Three spins coupled to three boson modes

X and Z are Pauli matrices, a string is a product of them, and a₁, a₂ and a₃ annihilate bosons. Enclose the lowest eigenvalue E₀ of
  (a) H = −Z₁Z₂ − 2Z₁Z₃ − 2X₁ − 4X₂ − 4X₃ + 4a₁†a₁ + (a₁ + a₁†)(2Z₁ + Z₂) + a₂†a₂ + (a₂ + a₂†)(Z₁ + 2Z₂ + 2Z₃) + a₃†a₃ + (a₃ + a₃†)(Z₁ − Z₃)
  (b) H = −Z₁Z₂ + Z₁Z₃ − X₁ − X₂ − 4X₃ + a₁†a₁ + (a₁ + a₁†)(2Z₁ + Z₂) + a₂†a₂ + (a₂ + a₂†)(Z₁ + Z₂ + 2Z₃) + 2a₃†a₃ + (a₃ + a₃†)(−Z₁ − Z₃)
  (c) H = −2Z₁Z₂ + Z₁Z₃ − 2X₁ − 4X₂ − 4X₃ + 2a₁†a₁ + (a₁ + a₁†)(2Z₁ + 2Z₂) + 4a₂†a₂ + (a₂ + a₂†)(Z₁ + Z₂ − Z₃) + a₃†a₃ + (a₃ + a₃†)(−Z₁ + Z₃)
  (d) H = −Z₁Z₂ + Z₁Z₃ − 2X₁ − X₂ − X₃ + a₁†a₁ + (a₁ + a₁†)(2Z₁ + 2Z₂) + 2a₂†a₂ + (a₂ + a₂†)(2Z₁ + Z₂ − Z₃) + a₃†a₃ + (a₃ + a₃†)(−Z₁ − Z₃)

Bounds are rounded outwards (lower ones down, upper ones up). Percentages come from the rounded numbers as printed.

(a) A mode of frequency ω that couples to a spin operator Q has ωa†a + (a + a†)Q = ω(a + Q/ω)†(a + Q/ω) − Q²/ω. The first term is nonnegative, and is dropped. Here Q²/ω is
  (2Z₁ + Z₂)²/4 = 5/4 + Z₁Z₂, for a₁
  (Z₁ + 2Z₂ + 2Z₃)²/1 = 9 + 4Z₁Z₂ + 4Z₁Z₃ + 8Z₂Z₃, for a₂
  (Z₁ − Z₃)²/1 = 2 − 2Z₁Z₃, for a₃
so H ≥ −49/4 + K, with K = −6Z₁Z₂ − 4Z₁Z₃ − 2X₁ − 4X₂ − 4X₃ − 8Z₂Z₃. On any set of mutually anticommuting strings P, Σ⟨P⟩² ≤ 1, because the operator Σ⟨P⟩P has the mean Σ⟨P⟩² and squares to that same number. These inequalities can be added with weights. The weighted sets
  4 × {Z₁Z₂, X₁}
  2 × {Z₁Z₂, X₂}
  4 × {Z₁Z₃, X₃}
  5 × {X₂, Z₂Z₃}
  3 × {X₃, Z₂Z₃}
add up to 6⟨Z₁Z₂⟩² + 4⟨Z₁Z₃⟩² + 4⟨X₁⟩² + 7⟨X₂⟩² + 7⟨X₃⟩² + 8⟨Z₂Z₃⟩² ≤ 18. By Cauchy–Schwarz, with each squared coupling divided by its coefficient in that sum,
  ⟨K⟩² ≤ 18·(36/6 + 16/4 + 4/4 + 16/7 + 16/7 + 64/8) = 2970/7,
so E₀ ≥ −32.8482.

For an upper bound, give the spins (⟨Z⟩, ⟨X⟩) = (1, 0), (0.96, 0.28), (0.96, 0.28), so that ⟨Q⟩ is 2.96 for a₁, 4.84 for a₂ and 0.04 for a₃. A coherent state with a = −⟨Q⟩/ω adds −⟨Q⟩²/ω, and ⟨H⟩ = −0.96 − 2·0.96 − 4·0.28 − 4·0.28 − 0.25·8.7616 − 23.4256 − 0.0016 = −30.7376.

Hence −32.8482 ≤ E₀ ≤ −30.7376, a gap of 6.9% of the trial energy's depth below the mean over all spin states with no bosons (at 0).

(b) Here Q²/ω is
  (2Z₁ + Z₂)²/1 = 5 + 4Z₁Z₂, for a₁
  (Z₁ + Z₂ + 2Z₃)²/1 = 6 + 2Z₁Z₂ + 4Z₁Z₃ + 4Z₂Z₃, for a₂
  (−Z₁ − Z₃)²/2 = 1 + Z₁Z₃, for a₃
so H ≥ −12 + K, with K = −7Z₁Z₂ − 4Z₁Z₃ − X₁ − X₂ − 4X₃ − 4Z₂Z₃. The weighted sets
  4 × {Z₁Z₂, X₁}
  4 × {Z₁Z₂, X₂}
  5 × {Z₁Z₃, X₃}
  5 × {X₃, Z₂Z₃}
add up to 8⟨Z₁Z₂⟩² + 5⟨Z₁Z₃⟩² + 4⟨X₁⟩² + 4⟨X₂⟩² + 10⟨X₃⟩² + 5⟨Z₂Z₃⟩² ≤ 18. By Cauchy–Schwarz,
  ⟨K⟩² ≤ 18·(49/8 + 16/5 + 1/4 + 1/4 + 16/10 + 16/5) = 1053/4,
so E₀ ≥ −12 − 9√13/2 ≥ −28.2250.

For an upper bound, give the spins (⟨Z⟩, ⟨X⟩) = (−1, 0), (−1, 0), (−0.96, 0.28), so that ⟨Q⟩ is −3 for a₁, −3.92 for a₂ and 1.96 for a₃. Then ⟨H⟩ = −(−1)·(−1) + (−1)·(−0.96) − 4·0.28 − 9 − 15.3664 − 0.5·3.8416 = −27.4472.

Hence −28.2250 ≤ E₀ ≤ −27.4472, a gap of 2.8% of the trial energy's depth below the mean over all spin states with no bosons (at 0).

(c) Here Q²/ω is
  (2Z₁ + 2Z₂)²/2 = 4 + 4Z₁Z₂, for a₁
  (Z₁ + Z₂ − Z₃)²/4 = 3/4 + (1/2)Z₁Z₂ − (1/2)Z₁Z₃ − (1/2)Z₂Z₃, for a₂
  (−Z₁ + Z₃)²/1 = 2 − 2Z₁Z₃, for a₃
so H ≥ −27/4 + K, with K = −(13/2)Z₁Z₂ + (7/2)Z₁Z₃ − 2X₁ − 4X₂ − 4X₃ + (1/2)Z₂Z₃. The weighted sets
  4 × {Z₁Z₂, X₁}
  8 × {Z₁Z₂, X₂}
  7 × {Z₁Z₃, X₃}
  1 × {X₃, Z₂Z₃}
add up to 12⟨Z₁Z₂⟩² + 7⟨Z₁Z₃⟩² + 4⟨X₁⟩² + 8⟨X₂⟩² + 8⟨X₃⟩² + ⟨Z₂Z₃⟩² ≤ 20. By Cauchy–Schwarz,
  ⟨K⟩² ≤ 20·((169/4)/12 + (49/4)/7 + 4/4 + 16/8 + 16/8 + (1/4)/1) = 2525/12,
so E₀ ≥ −21.2558.

For an upper bound, give the spins (⟨Z⟩, ⟨X⟩) = (1, 0), (0.96, 0.28), (−0.8, 0.6), so that ⟨Q⟩ is 3.92 for a₁, 2.76 for a₂ and −1.8 for a₃. Then ⟨H⟩ = −2·0.96 − 0.8 − 4·0.28 − 4·0.6 − 0.5·15.3664 − 0.25·7.6176 − 3.24 = −19.0676.

Hence −21.2558 ≤ E₀ ≤ −19.0676, a gap of 11% of the trial energy's depth below the mean over all spin states with no bosons (at 0).

(d) Here Q²/ω is
  (2Z₁ + 2Z₂)²/1 = 8 + 8Z₁Z₂, for a₁
  (2Z₁ + Z₂ − Z₃)²/2 = 3 + 2Z₁Z₂ − 2Z₁Z₃ − Z₂Z₃, for a₂
  (−Z₁ − Z₃)²/1 = 2 + 2Z₁Z₃, for a₃
so H ≥ −13 + K, with K = −11Z₁Z₂ + Z₁Z₃ − 2X₁ − X₂ − X₃ + Z₂Z₃. The weighted sets
  7 × {Z₁Z₂, X₁}
  4 × {Z₁Z₂, X₂}
  1 × {Z₁Z₃, X₃}
  1 × {X₃, Z₂Z₃}
add up to 11⟨Z₁Z₂⟩² + ⟨Z₁Z₃⟩² + 7⟨X₁⟩² + 4⟨X₂⟩² + 2⟨X₃⟩² + ⟨Z₂Z₃⟩² ≤ 13. By Cauchy–Schwarz,
  ⟨K⟩² ≤ 13·(121/11 + 1 + 4/7 + 1/4 + 1/2 + 1) = 5213/28,
so E₀ ≥ −26.6448.

For an upper bound, give the spins (⟨Z⟩, ⟨X⟩) = (1, 0), (1, 0), (−0.96, 0.28), so that ⟨Q⟩ is 4 for a₁, 3.96 for a₂ and −0.04 for a₃. Then ⟨H⟩ = −1 − 0.96 − 0.28 − 16 − 0.5·15.6816 − 0.0016 = −26.0824.

Hence −26.6448 ≤ E₀ ≤ −26.0824, a gap of 2.2% of the trial energy's depth below the mean over all spin states with no bosons (at 0).